Ground-state bootstrap of a soft mode with two components

On the whole of ℝ², with ħ = 1, H = ½(p_x² + p_y²) + V and
  V = −(x² + y²) + 0.5(x² + y²)² + 0.1(x² + y²)³ − 3xy.
Bound the ground energy E₀ on both sides.

Bounds, including derived ones, are rounded outwards (lower ones down, upper ones up). Widths, growth factors and percentages come from the printed numbers, and keep two significant digits.

Expanded, V = 0.1x⁶ + 0.3x⁴y² + 0.3x²y⁴ + 0.1y⁶ + 0.5x⁴ + x²y² + 0.5y⁴ − x² − 3xy − y². The ground state is invariant under (x, y) → (−x, −y) and (x, y) → (y, x). The partial derivatives of V are
  V_x = 0.6x⁵ + 1.2x³y² + 0.6xy⁴ + 2x³ + 2xy² − 2x − 3y
  V_y = 0.6x⁴y + 1.2x²y³ + 0.6y⁵ + 2x²y + 2y³ − 3x − 2y
Stationarity, ⟨[H, O]⟩ = 0, gives
  O = xp_x: ⟨p_x²⟩ = 0.6⟨x⁶⟩ + 1.2⟨x⁴y²⟩ + 0.6⟨x²y⁴⟩ + 2⟨x⁴⟩ + 2⟨x²y²⟩ − 2⟨x²⟩ − 3⟨xy⟩
So E₀ = ⟨ε⟩, with ε = 0.4x⁶ + 1.2x⁴y² + 1.2x²y⁴ + 0.4y⁶ + 1.5x⁴ + 3x²y² + 1.5y⁴ − 2x² − 6xy − 2y².

Every state has ⟨O†O⟩ ≥ 0, and the ground state also has ⟨O†[H, O]⟩ ≥ 0, as O cannot lower its energy. For O = ∂_x + W, with a polynomial W, these are ⟨P⟩ ≥ 0 and ⟨N⟩ ≥ 0, where
  P = xV_x + W² − W_x, N = ½V_xx − 2WV_x + 0.5|∇W|², and likewise in the other variables.

From below:
  O = ∂_x + 0.63x − 0.8y + 0.38x³ + 0.24x²y + 0.44xy² − 0.18y³: P₁ = 0.7444x⁶ + 0.1824x⁵y + 1.592x⁴y² + 0.0744x³y³ + 0.7072x²y⁴ − 0.1584xy⁵ + 0.0324y⁶ + 2.4788x⁴ − 0.3056x³y + 2.1704x²y² − 0.9308xy³ + 0.288y⁴ − 2.7431x² − 4.488xy + 0.2y² − 0.63
  O = ∂_y − 0.8x + 0.63y − 0.18x³ + 0.44x²y + 0.24xy² + 0.38y³: P₂ = 0.0324x⁶ − 0.1584x⁵y + 0.7072x⁴y² + 0.0744x³y³ + 1.592x²y⁴ + 0.1824xy⁵ + 0.7444y⁶ + 0.288x⁴ − 0.9308x³y + 2.1704x²y² − 0.3056xy³ + 2.4788y⁴ + 0.2x² − 4.488xy − 2.7431y² − 0.63
  ε − 0.5P₁ − 0.5P₂ = 0.0116x⁶ − 0.012x⁵y + 0.0504x⁴y² − 0.0744x³y³ + 0.0504x²y⁴ − 0.012xy⁵ + 0.0116y⁶ + 0.1166x⁴ + 0.6182x³y + 0.8296x²y² + 0.6182xy³ + 0.1166y⁴ − 0.72845x² − 1.512xy − 0.72845y² + 0.63
This equals −0.34 + Σ vᵀGv, where the positive pivots of G's Gaussian elimination show that it is a sum of squares:
  v = (y², xy, x², 1), G = [0.1622, 0.2864, 0.16, −0.390225; 0.2864, 0.5412, 0.2864, −0.7101; 0.16, 0.2864, 0.1622, −0.390225; −0.390225, −0.7101, −0.390225, 0.97], pivots ≈ 0.16, 0.035, 0.0039, 0.016
  v = (y³, xy², x²y, x³, y, x), G = [0.0116, −0.006, 0.00641, −0.00918, −0.0228, 0.0203; −0.006, 0.03758, −0.02802, 0.00641, 0.0024, −0.0079; 0.00641, −0.02802, 0.03758, −0.006, −0.0079, 0.0024; −0.00918, 0.00641, −0.006, 0.0116, 0.0203, −0.0228; −0.0228, 0.0024, −0.0079, 0.0203, 0.052, −0.0459; 0.0203, −0.0079, 0.0024, −0.0228, −0.0459, 0.052], pivots ≈ 0.012, 0.034, 0.016, 0.0043, 0.0026, 0.0014
Hence E₀ ≥ −0.34.

From above:
  O = ∂_x + 2.1x − 0.4y − 0.1x²y + 0.1y³: N₃ = 0.12x⁷y + 0.12x⁵y³ − 0.12x³y⁵ − 0.12xy⁷ − 2.52x⁶ + 0.88x⁵y − 5.04x⁴y² + 0.96x³y³ − 2.52x²y⁴ + 0.08xy⁵ − 6.895x⁴ + 1.2x³y − 7.21x²y² + 2xy³ + 0.945y⁴ + 11.44x² + 10.58xy − 1.52y² + 1.285
  O = ∂_y − 0.4x + 2.1y + 0.1x³ − 0.1xy²: N₄ = −0.12x⁷y − 0.12x⁵y³ + 0.12x³y⁵ + 0.12xy⁷ + 0.08x⁵y − 2.52x⁴y² + 0.96x³y³ − 5.04x²y⁴ + 0.88xy⁵ − 2.52y⁶ + 0.945x⁴ + 2x³y − 7.21x²y² + 1.2xy³ − 6.895y⁴ − 1.52x² + 10.58xy + 11.44y² + 1.285
  −ε − 0.24N₃ − 0.24N₄ = 0.2048x⁶ − 0.2304x⁵y + 0.6144x⁴y² − 0.4608x³y³ + 0.6144x²y⁴ − 0.2304xy⁵ + 0.2048y⁶ − 0.072x⁴ − 0.768x³y + 0.4608x²y² − 0.768xy³ − 0.072y⁴ − 0.3808x² + 0.9216xy − 0.3808y² − 0.6168
This equals −1 + Σ vᵀGv:
  v = (y², xy, x², 1), G = [0.368, −0.383, 0.33, −0.3404; −0.383, 0.4408, −0.383, 0.3508; 0.33, −0.383, 0.368, −0.3404; −0.3404, 0.3508, −0.3404, 0.3832], pivots ≈ 0.37, 0.042, 0.035, 0.026
  v = (y³, xy², x²y, x³, y, x), G = [0.2048, −0.1152, 0.12, 0.07, −0.22, −0.081; −0.1152, 0.3744, −0.3004, 0.12, 0.08, −0.16; 0.12, −0.3004, 0.3744, −0.1152, −0.16, 0.08; 0.07, 0.12, −0.1152, 0.2048, −0.081, −0.22; −0.22, 0.08, −0.16, −0.081, 0.3, 0.11; −0.081, −0.16, 0.08, −0.22, 0.11, 0.3], pivots ≈ 0.20, 0.31, 0.13, 0.089, 0.026, 0.0086
Hence E₀ ≤ 1.

Give weight 1 to x and y and weight 3 to each momentum. Both conditions, for all O up to a total weight, and stationarity, for products of two such O, form a semidefinite program in the moments. Its least and greatest ⟨H⟩ bound E₀, and its duals are checked exactly. The width between the bounds is relative to the zero-point energy, E₀ − min V ≈ 2.52.

constraints | free moments | lower | upper | width | seconds
⟨V⟩ with position moments only | 9 | −2.3149 | none | — | 0.02
weight 3, without ⟨O†[H, O]⟩ ≥ 0 | 9 | −0.31 | none | — | 0.03
weight 3 (12 operators) | 12 | −0.31 | 0.73 | 0.41 | 0.06
weight 4 (21 operators) | 21 | 0.136 | 0.48 | 0.14 | 0.1
weight 5 (33 operators) | 31 | 0.1962 | 0.34 | 0.057 | 0.2
weight 6 (51 operators) | 42 | 0.2037556 | 0.240 | 0.014 | 0.4
weight 7 (75 operators) | 57 | 0.20376138 | 0.2037636 | 8.8×10⁻⁷ | 1
weight 8 (105 operators) | 75 | 0.20376156 | 0.20376157 | 4.0×10⁻⁹ | 3

Trial states give E₀ ≤ 0.43 (Hartree product) and E₀ ≤ 0.20376157 (44 oscillator states a variable). The bootstrap's upper bound passes the first at weight 5.

With constraints left out at weight 7, each bound's distance from the opposite end of the best interval, [0.20376156, 0.20376157], grows by the factor in brackets:

restriction | lower | upper
momenta appear in no product | 0.189 (×78000) | 0.59 (×1.9×10⁵)
no product of two momenta | 0.2037577 (×20) | 0.31 (×52000)
⟨O†O⟩ only without momenta | 0.203747 (×77) | 0.20455 (×390)
⟨O†[H, O]⟩ ≥ 0 only to weight 6, stationarity kept | 0.2037601 (×7.7) | 0.20403 (×130)
⟨O†O⟩ only to weight 6 | 0.2037602 (×7.2) | 0.203824 (×31)

The same constraints bound other means. The further columns are uncertified.

mean of | certified at weight 7 | a loose optimum at weight 3, without ⟨O†[H, O]⟩ ≥ 0 | Hartree product state
x² | [0.53316, 0.53317] | 0.7322 | 0.58
xy | [0.31233, 0.31234] | 0.54 | 0.34
x⁴ | [0.61004, 0.61005] | 0.7995 | 0.67
p_x² | [0.93084, 0.93086] | 1.03 | 1.16

The loose optimum has ⟨x⁴⟩/⟨x²⟩² = 1.49, while the true ratio is in [2.145, 2.147]. A Gaussian with variances 0.2 and 0.2, centred at (0.6, 0.6), gives E₀ ≤ 0.515, above the best upper bound by 12% of the zero-point energy. The harmonic approximation min V + ½Σω, with min V ≈ −2.315 and ω ≈ 2.45, 3.65, gives 0.735, which is provably too high.